Envelope bounds from Coulomb and oscillator tangents

(a) A particle in three dimensions has H = −∇² + V with V = ln(r + 2) − 1/(2(r + 2)) (ħ²/2m = 1). E(n, ℓ) is the level with n radial nodes and angular momentum ℓ. Enclose E(0, 0), E(1, 5) and E(2, 1).
(b) As in (a), with V = ln(r + 2) − 2/(r + 2).
(c) As in (a), with V = ln(r + 2) − 8/(r + 2).

Bounds are rounded outwards (lower ones down, upper ones up). Percentage gaps come from the rounded numbers as printed.

(a) Here V′ = 1/(r + 2) + 1/(2(r + 2)²), and
  (r²V′)′ = r(r + 4)/(r + 2)² + 2r/(r + 2)³ ≥ 0
  (V′/r)′ = −2(r + 1)/(r²(r + 2)²) − (3r + 2)/(2r²(r + 2)³) ≤ 0
So V is convex in −1/r and concave in r². It lies above each tangent A − Z/r, with levels A − Z²/(2n + 2ℓ + 2)², and below each tangent B + ω²r², with levels B + ω(4n + 2ℓ + 3).

E(0, 0). The best Coulomb contact solves r³V′ = 2, near r = 1.91. At r = 2, Z = r²V′ = 9/8 and A = V + rV′ = 7/16 + ln 4, so E ≥ 7/16 + ln 4 − (9/16)² = 31/256 + ln 4 > 1.507. For the oscillator r³V′ = 9/2 near 2.67. At r = 3, ω² = V′/(2r) = 11/300 and B = V − rV′/2 = ln 5 − 43/100, so E ≤ ln 5 − 43/100 + 3√(11/300) < 1.754.

E(1, 5). The best Coulomb contact solves r³V′ = 98, near r = 10.6. At r = 11, Z = r²V′ = 3267/338 and A = V + rV′ = 142/169 + ln 13, so E ≥ 142/169 + ln 13 − (3267/4732)² > 2.928. For the oscillator r³V′ = 289/2 near 12.7. At r = 13, ω² = V′/(2r) = 31/11700 and B = V − rV′/2 = ln 15 − 433/900, so E ≤ ln 15 − 433/900 + 17√(31/11700) < 3.102.

E(2, 1). The best Coulomb contact solves r³V′ = 32, near r = 6.31. At r = 6, Z = r²V′ = 153/32 and A = V + rV′ = 47/64 + ln 8, so E ≥ 47/64 + ln 8 − (153/256)² > 2.456. For the oscillator r³V′ = 169/2 near 9.87. At r = 10, ω² = V′/(2r) = 5/1152 and B = V − rV′/2 = ln 12 − 137/288, so E ≤ ln 12 − 137/288 + 13√(5/1152) < 2.866.

The bounds, and their gap as a share of the state's kinetic energy, are
level | lower | upper | numerical (uncertified) | kinetic energy (uncertified) | gap
E(0, 0) | 1.507 | 1.754 | 1.6570 | 0.294 | 84%
E(1, 5) | 2.928 | 3.102 | 3.0158 | 0.439 | 40%
E(2, 1) | 2.456 | 2.866 | 2.7013 | 0.412 | 99.5%

(b) Here V′ = 1/(r + 2) + 2/(r + 2)², and
  (r²V′)′ = r(r + 4)/(r + 2)² + 8r/(r + 2)³ ≥ 0
  (V′/r)′ = −2(r + 1)/(r²(r + 2)²) − 2(3r + 2)/(r²(r + 2)³) ≤ 0
So V is convex in −1/r and concave in r².

E(0, 0). The best Coulomb contact solves r³V′ = 2, near r = 1.68. At r = 5/3, Z = r²V′ = 425/363 and A = V + rV′ = 19/121 + ln(11/3), so E ≥ 19/121 + ln(11/3) − (425/726)² > 1.113. For the oscillator r³V′ = 9/2 near 2.38. At r = 5/2, ω² = V′/(2r) = 26/405 and B = V − rV′/2 = ln(9/2) − 137/162, so E ≤ ln(9/2) − 137/162 + 3√(26/405) < 1.419.

E(1, 5). The best Coulomb contact solves r³V′ = 98, near r = 10.0. At r = 10, Z = r²V′ = 175/18 and A = V + rV′ = 29/36 + ln 12, so E ≥ 29/36 + ln 12 − (25/36)² = 419/1296 + ln 12 > 2.808. For the oscillator r³V′ = 289/2 near 12.1. At r = 85/7, ω² = V′/(2r) = 5537/1666170 and B = V − rV′/2 = ln(99/7) − 12377/19602, so E ≤ ln(99/7) − 12377/19602 + 17√(5537/1666170) < 2.998.

E(2, 1). The best Coulomb contact solves r³V′ = 32, near r = 5.85. At r = 6, Z = r²V′ = 45/8 and A = V + rV′ = 11/16 + ln 8, so E ≥ 11/16 + ln 8 − (45/64)² = 791/4096 + ln 8 > 2.272. For the oscillator r³V′ = 169/2 near 9.34. At r = 9, ω² = V′/(2r) = 13/2178 and B = V − rV′/2 = ln 11 − 161/242, so E ≤ ln 11 − 161/242 + 13√(13/2178) < 2.737.

The bounds, and their gap as a share of the state's kinetic energy, are
level | lower | upper | numerical (uncertified) | kinetic energy (uncertified) | gap
E(0, 0) | 1.113 | 1.419 | 1.2938 | 0.369 | 83%
E(1, 5) | 2.808 | 2.998 | 2.8979 | 0.486 | 39%
E(2, 1) | 2.272 | 2.737 | 2.5373 | 0.468 | 99.4%

(c) Here V′ = 1/(r + 2) + 8/(r + 2)², and
  (r²V′)′ = r(r + 4)/(r + 2)² + 32r/(r + 2)³ ≥ 0
  (V′/r)′ = −2(r + 1)/(r²(r + 2)²) − 8(3r + 2)/(r²(r + 2)³) ≤ 0
So V is convex in −1/r and concave in r².

E(0, 0). The best Coulomb contact solves r³V′ = 2, near r = 1.23. At r = 4/3, Z = r²V′ = 136/75 and A = V + rV′ = ln(10/3) − 26/25, so E ≥ ln(10/3) − 26/25 − (68/75)² > −0.66. For the oscillator r³V′ = 9/2 near 1.75. At r = 2, ω² = V′/(2r) = 3/16 and B = V − rV′/2 = ln 4 − 11/4, so E ≤ ln 4 − 11/4 + 3√(3/16) < −0.06.

E(1, 5). The best Coulomb contact solves r³V′ = 98, near r = 8.27. At r = 8, Z = r²V′ = 288/25 and A = V + rV′ = 16/25 + ln 10, so E ≥ 16/25 + ln 10 − (144/175)² > 2.26. For the oscillator r³V′ = 289/2 near 10.2. At r = 10, ω² = V′/(2r) = 1/144 and B = V − rV′/2 = ln 12 − 49/36, so E ≤ ln 12 − 49/36 + 17√(1/144) = 1/18 + ln 12 < 2.55.

E(2, 1). The best Coulomb contact solves r³V′ = 32, near r = 4.55. At r = 5, Z = r²V′ = 375/49 and A = V + rV′ = 19/49 + ln 7, so E ≥ 19/49 + ln 7 − (375/392)² > 1.41. For the oscillator r³V′ = 169/2 near 7.63. At r = 8, ω² = V′/(2r) = 9/800 and B = V − rV′/2 = ln 10 − 38/25, so E ≤ ln 10 − 38/25 + 13√(9/800) < 2.17.

The bounds, and their gap as a share of the state's kinetic energy, are
level | lower | upper | numerical (uncertified) | kinetic energy (uncertified) | gap
E(0, 0) | −0.66 | −0.06 | −0.316 | 0.678 | 88%
E(1, 5) | 2.26 | 2.55 | 2.377 | 0.702 | 41%
E(2, 1) | 1.41 | 2.17 | 1.811 | 0.723 | 105%